Ten s and d bosons between the U(5), O(6) and SU(3) limits: the lowest L = 0 level

In the interacting boson model of a nucleus, ten bosons occupy one s and five d states. With n_d the number of d bosons, d̃_m = (−1)^m d_(−m) and T_k = [d† × d̃] coupled to rank k,
H = 50 n_d − Q·Q − n_d², Q = d†s + s†d̃ − 0.4 (√7/2) T₂,
in units of the quadrupole strength. Bound E, the lowest energy with angular momentum L = 0.

After allowing for any numerical error, bounds are rounded outwards (lower ones down, upper ones up), and gaps come from the printed numbers. In the pair matrices, diagonal elements are rounded down, and the others away from zero.

Q = 0.6 Q′ + 0.4 Q″ mixes generators of O(6) and SU(3), so Q·Q = 0.6 Q′·Q′ + 0.4 Q″·Q″ − 0.42 T₂·T₂. In the labels σ of O(6) and τ of O(5), Q′·Q′ = σ(σ + 4) − τ(τ + 3), while Q″·Q″ = C/2 − 3L(L + 1)/8 with the SU(3) Casimir C = λ² + μ² + λμ + 3λ + 3μ, and T₂·T₂ = [4n_d(n_d + 5) − 4τ(τ + 3) + L(L + 1)]/14. So at L = 0, H = f − 0.6 σ(σ + 4) − 0.2 C, with f = 50.6 n_d − 0.88 n_d² + 0.48 τ(τ + 3), and E is at least the sum of the parts' minima. This L allows τ = 0, 3, 6, 9 with n_d = τ, τ + 2, …, and f is least at n_d = 0, τ = 0. With σ ≤ 10 and C ≤ 20·23 (at λ = 20, μ = 0), E ≥ 0 − 84 − 92 ≥ −176.00. The first two parts both conserve τ, and together are tridiagonal in n_d, since σ(σ + 4) = 10·14 − P†P with P = d̃·d̃ − s². At τ = 0 the diagonal is (−30, 53.28, 139.12, 227.52, 318.48, 412) and the off-diagonal −0.6·(√900, √1568, √1620, √1056, √260), with no eigenvalue below −33.87. Next, τ = 3 has none below 89.97, τ = 6 none below 219.44 and τ = 9 none below 351.96. So E ≥ −33.87 − 92 ≥ −125.87.

H is also a sum over 45 pairs, once one-body terms are shared among 9 partners. On the pair states (s², d²) of spin 0, (sd, d²) of spin 2 and d² of spin 4, the pair Hamiltonian, rounded so that its lowest eigenvalues can only fall, is [−1.1112, −4.4722; −4.4722, 8.0444], [2.7466, 1.4967; 1.4967, 8.7244] and 8.4444, with lowest eigenvalues ≥ −2.9332, 2.3928 and 8.4444. So E ≥ 45·(−2.9332) ≥ −132.00. Fixing ⟨L·L⟩ = 0 gives −90.87. That optimum is no state, since its unrounded moments give ⟨|d†s − s†d̃|²⟩ ≈ −28 and ⟨T₃·T₃⟩ ≈ −3.2.

Squares of one-body operators can't be negative, so they can be subtracted from H first, as can any multiple of L·L, which vanishes in this sector. The best choice, rounded, is O₁†·O₁ + 1.46 T₃·T₃ + 0.894 L·L, with O₁ = −0.41 d†s + 1.64 s†d̃ + 0.33 (√7/2) T₂. The pair matrices become [−1.2979, −1.4651; −1.4651, 20.193], [−1.3476, 0.7373; 0.7373, 9.5478] and −1.3948, with lowest eigenvalues ≥ −1.3974, −1.3973 and −1.3948. So E ≥ 45·(−1.3974) ≥ −62.89. Unrounded, the bound is −62.88. Reoptimized, it falls to −76.27 without the squares of rank 2 and −62.89 without T₃·T₃, while any other one kind can be left out to these digits.

The lowest L = 0 states of the three symmetry limits, and diagonalization (203 states), give upper bounds. The relaxations' moments are uncertified.
source | bound on E | ⟨n_d⟩ | ⟨n_d²⟩ | ⟨Q·Q⟩
U(5) vibrator | ≤ −49.99 | 0 | 0 | 50.00
O(6) γ-soft rotor | ≤ 41.71 | 4.09 | 19.64 | 143.21
SU(3) rotor | ≤ 119.43 | 6.32 | 42.35 | 154.01
diagonalization | ≤ −62.54 | 0.34 | 0.79 | 78.94
with squares (30 ms) | ≥ −62.88 | 0.37 | 0.84 | 80.65
pairs and L·L (20 ms) | ≥ −90.87 | 0.81 | 8.12 | 123.35
So −62.88 ≤ E ≤ −62.54, with the lower bound from the unrounded squares, which aren't printed. Relative to the quadrupole energy 78.94, the gaps are 144% for the separate Casimirs, 80% for the tridiagonal bound, 36% for pairs with ⟨L·L⟩ fixed and 0.43% with squares.

Two lower bounds and the upper bound, for even L up to 8:
L | tridiagonal | with squares | E ≤
0 | −125.87 | −62.88 | −62.54
2 | −84.32 | −57.02 | −29.54
4 | −40.48 | −43.24 | 6.35
6 | 5.53 | −21.51 | 45.11
8 | 53.60 | 8.16 | 86.54
E(2) − E(0) lies between 5.52 and 33.34, and the ratio [E(4) − E(0)]/[E(2) − E(0)] between 0.66 and 12.49.